The terms of spin 1/2 of h⁵ with Coulomb repulsion on a sphere: a test of Hund's first rule by pair counting

Five electrons occupy the 22 states of one l = 5 shell, without spin–orbit coupling. With n_λ the number of pairs of orbital angular momentum λ,
H = 100 n₀ + 24 n₁ + 26 n₂ + n₃ + 4 n₄ − 11 n₅ − 5 n₆ − 16 n₇ − 5 n₈ − 14 n₉ + 21 n₁₀,
scaled and rounded from Coulomb repulsion on a sphere's surface, less its monopole part. Bound E, the lowest of the 313 terms of spin 1/2, and compare it with the term that Hund's rules pick.

Bounds are rounded outwards (lower ones down, upper ones up), and the distance to Hund's term up. Gaps and percentages come from the printed numbers.

Hund's term ⁶U occurs once and contains the determinant with m = 5, 4, 3, 2, 1 up. That has n₃ ≈ 0.408, n₅ = 4/3, n₇ ≈ 2.89 and n₉ ≈ 5.37, so, from the unrounded numbers, E(⁶U) ≈ −135.66. Likewise m = 5, 4, 3 up and m = 5, 4 down is a ²(L = 21) state with n₇ = 18/17, n₈ = 16/19, n₉ = 84/17 and n₁₀ = 60/19, so E ≤ −24.0.

Minimizing ⟨H⟩ over mean n_λ ≥ 0, under conditions that every state obeys, bounds E from below. Of the 10 pairs, spin 1/2 makes Y = n₁ + n₃ + n₅ + n₇ + n₉ = S(S + 1)/2 + 3·5·3/8 = 6 triplets. So E ≥ −116.0, at n₆ = 4 and n₇ = 6. The squares of the charge and spin multipoles of rank k ≤ 10 can't be negative: G_k = 5 + 2 Σ R_k n_λ ≥ 0 and G′_k = 15 + 2 (Σ_(λ odd) − 3 Σ_(λ even)) R_k n_λ ≥ 0, with the 6j symbol R_k = 11(−1)^λ{5 5 λ; 5 5 k}. With v particles unpaired (the seniority), the quasi-spin Casimir gives n₀ = (5 − v)(19 − v)/44. The levels divide into 1 with v = 1, 29 with v = 3 and 283 with v = 5, so n₀ ≤ 18/11.

Each step imposes the violated condition that raises the bound most. Bounds come from the unrounded minima.
1. G₂ = 5 + (390 n₀ + 351 n₁ + 277 n₂ + 176 n₃ + 60 n₄ − 55 n₅ − 149 n₆ − 198 n₇ − 174 n₈ − 45 n₉ + 225 n₁₀)/195 is −4.15 there. Imposing G₂ ≥ 0 gives E ≥ −105.5, at n₆ = 4, n₇ ≈ 0.712 and n₉ ≈ 5.29. In its place, G₆ (which was −0.18) would give no gain.
2. G₅ = 5 − (156 n₀ + 78 n₁ − 22 n₂ − 72 n₃ − 40 n₄ + 33 n₅ + 59 n₆ − 6 n₇ − 66 n₈ + 45 n₉ − 9 n₁₀)/78 is −1.02 there. Imposing G₅ ≥ 0 gives E ≥ −105.3, at n₆ ≈ 3.32, n₇ ≈ 0.601, n₈ ≈ 0.683 and n₉ ≈ 5.40.
Now all 21 hold. The linear program's multipliers give a certificate, in which no term after the first is negative in this sector. Using Σ n_λ = 10,
H = −12519/119 + (11629/119) n₀ + (3873/119) n₁ + (2952/119) n₂ + (4133/357) n₃ + (2069/357) n₄ + (1109/357) n₅ + (144/7) n₁₀ + (325/119) G₂ + (26/119) G₅ − (1249/119) (Y − 6) ≥ −12519/119.

The best S = 1/2 vector in 539 determinants, with n_λ ≈ 0.0002, 0.03, 0.22, 0.22, 0.80, 0.51, 1.49, 1.36, 1.47, 3.89, 0.03, gives E ≤ −86.0. Its excess of 19.3 over −105.3 comes from the certificate's terms (multiplier times value in the unrounded state), led by (2952/119)·0.221 for n₂ (28%), (2069/357)·0.796 for n₄ (24%), (325/119)·0.971 for G₂ (14%), (4133/357)·0.215 for n₃ (13%) and (1109/357)·0.510 for n₅ (8%). The linear program (3 ms) leaves a gap of 39% of 49.7, that vector's distance to ⁶U. For O cubic in the fermion operators, O†O + OO† ≥ 0 has no three-body part. These T1 and T2 conditions (0.2 s) raise the bound to −97.0 (gap 22%).
So 38.6 ≤ E − E(⁶U) ≤ 49.7, with the lower bound from the run with T1 and T2, whose own certificate isn't printed. The terms of spin 1/2 obey Hund's first rule, as the sum rules already show.

Lower and upper bounds on the lowest term of each spin, measured from ⁶U:
S | how many | linear program | + T1, T2 | at most
5/2 | 32 | −10.1 | −4.7 | 0.0
3/2 | 194 | 14.6 | 21.2 | 30.1
1/2 | 313 | 30.3 | 38.6 | 49.7
The ground state has S = 5/2, and a change of spin costs at least 21.2.